Density-matrix conditions for a nine-site piece of the triangular lattice in the attractive Hubbard model

The sites, with one orbital each, lie on a triangular grid:

 1   2   3       4
       5   6   7   8
                 9

The 12 nearest-neighbour bonds are 1–2–3, 5–6–7–8–9, 2–5, 3–5, 3–6, 4–7, 4–8 and 7–9. The Hamiltonian is H = −t Σ hᵢⱼ + U Σ nᵢ↑nᵢ↓, where hᵢⱼ = Σσ (c†ᵢσ cⱼσ + h.c.) hops along a bond. Here t = 1 and U = −2, so energies are in units of t.

We bound E₀, the lowest energy of this finite lattice model with 10 electrons and any spin, by minimizing ⟨H⟩ under conditions that every two-electron density matrix obeys. The dual solutions are verified in interval arithmetic.

Bounds are rounded outwards (lower ones down, upper ones up). Gaps, gains and their percentages come from the printed numbers.

The one-electron levels are −2.896, −2.429, −0.766, 0, 0.291, 1, 1.213, 1.534 and 2.053, so 10 free electrons close a shell below a gap of 0.709. The best determinant found gives E₀ ≤ −17.8306 and a Lanczos vector of spin 0 over 15,876 determinants gives E₀ ≤ −18.2035, a correlation energy of 0.3729.

Averaged over spin rotations and the four permutations of the sites that preserve H, the one- and two-electron density matrices have 840 distinct entries, which fix ⟨H⟩ and are tied by ⟨Σnᵢ⟩ = 10 and ⟨c†c(Σnᵢ − 10)⟩ = 0. Condition D asks for ⟨A†A⟩ ≥ 0 for every combination A of products cc, which gives blocks of 45 singlet and 36 triplet pairs. Alone, it lets all 45 electron pairs take the ground state of two electrons with the one-body terms divided by 9. That energy is at least −2.0820 for a singlet and −0.5917 for a triplet, so E₀ ≥ 45×(−2.0820) = −93.6900. This puts 3.89 electrons in one orbital.

Q does the same for c†c†, and G for c†c less a constant, with 81 charge and 81 spin operators. T1 and T2 ask for ⟨A†A + AA†⟩ ≥ 0 with A made of ccc or of c†cc, in which three-electron terms cancel; T2 has 729 spin-½ and 324 spin-3/2 operators. Symmetry splits the blocks further.

conditions | largest block | seconds | E₀ ≥ | gap/correlation energy
DQ | 30 | 0.4 | −59.803 | 11156%
DG | 51 | 1.2 | −18.378 | 47%
DQG | 51 | 1.1 | −18.2812 | 21%
DQG + T1 | 126 | 3.2 | −18.2549 | 14%
DQG + T2 terms within a bond | 52 | 1.3 | −18.2806 | 21%
DQG + T2 terms on any two sites | 139 | 2.0 | −18.2530 | 13%
DQG + T1 + T2 | 385 | 36 | −18.2118 | 2.2%

The optima found violate the missing conditions by these lowest eigenvalues, for A with a unit vector of coefficients over distinct products of spin orbitals.

optimum | Q (singlet, triplet) | G (charge, spin) | T1 (spin ½, 3/2) | T2 (spin ½, 3/2)
D | −1.9, −1.8 | −10, −16 | −2.5, −2.5 | −16, −16
DQ | imposed | −3.0, −3.0 | −0.50, −0.50 | −3.0, −3.0
DG | −0.039, −0.0096 | imposed | −0.037, −0.012 | −0.055, −0.034
DQG | imposed | imposed | −0.015, −0.0055 | −0.025, −0.010
DQG + T1 | imposed | imposed | imposed | −0.013, −0.0048

A most violated T2 operator at the DQG optimum has 2%, 50% and 48% of its weight on one, two and three sites. Of the 0.0694 that T1 and T2 gain together, T1 alone brings 38% and T2 within bonds 1%. Taking one block out of DQG lowers its unrounded bound by 41.081 for G's spin block, 0.043 for Q's singlets, 0.013 for D's singlets, 0.009 for G's charge block and 0.002 for Q's triplets, and by under 0.001 for D's triplets. Some of the uncertified optimal moments compare with the symmetry-averaged trial state's as follows.

moment | DQ | DQG | all five | trial state
⟨n₁⟩ | 1.037 | 1.745 | 1.755 | 1.762
⟨n₂⟩ | 1.126 | 1.021 | 1.008 | 1.006
⟨n₃⟩ | 1.135 | 0.691 | 0.685 | 0.682
⟨n₄⟩ | 1.072 | 1.473 | 1.483 | 1.485
⟨n₆⟩ | 1.114 | 1.445 | 1.468 | 1.474
⟨n₁↑n₁↓⟩ | 3.401 | 0.795 | 0.798 | 0.801
⟨n₂↑n₂↓⟩ | 3.147 | 0.332 | 0.315 | 0.313
⟨n₃↑n₃↓⟩ | 3.113 | 0.182 | 0.173 | 0.170
⟨n₄↑n₄↓⟩ | 3.288 | 0.605 | 0.605 | 0.606
⟨n₆↑n₆↓⟩ | 3.175 | 0.582 | 0.584 | 0.586
⟨h₁₂⟩ | 0.118 | 0.913 | 0.921 | 0.917
⟨h₂₃⟩ | 0.221 | 1.003 | 1.018 | 1.023
⟨h₃₅⟩ | 0.270 | 1.258 | 1.273 | 1.278
⟨h₃₆⟩ | 0.212 | 0.605 | 0.589 | 0.585
⟨h₄₇⟩ | 0.216 | 0.752 | 0.751 | 0.751
⟨S₁·S₂⟩ | −0.005 | −0.068 | −0.072 | −0.072
⟨S₂·S₃⟩ | −0.021 | −0.077 | −0.082 | −0.083
⟨S₃·S₅⟩ | −0.032 | −0.111 | −0.118 | −0.120
⟨S₃·S₆⟩ | −0.020 | −0.030 | −0.032 | −0.032
natural occupation 4 | 1.000 | 1.937 | 1.946 | 1.948
natural occupation 5 | 1.000 | 1.891 | 1.903 | 1.911
natural occupation 6 | 1.000 | 0.079 | 0.075 | 0.072
natural occupation 7 | 1.000 | 0.072 | 0.058 | 0.053

As U varies, the first three rungs give these lower bounds.

U | best determinant | trial spin | E₀ ≤ | DQ | DG | DQG | last gap/correlation energy
−4 | −24.927 | 0 | −25.918 | −117.260 | −26.418 | −26.171 | 26%
1 | −8.655 | 0 | −8.794 | −9.160 | −8.854 | −8.817 | 17%
2 | −5.760 | 0 | −6.340 | −7.342 | −6.667 | −6.493 | 26%
4 | −1.534 | 1 | −2.395 | −4.605 | −3.633 | −3.152 | 88%
8 | 3.945 | 1 | 3.165 | −0.039 | 0.565 | 1.860 | 167%
16 | 12.684 | 2 | 12.176 | 8.339 | 6.615 | 10.460 | 338%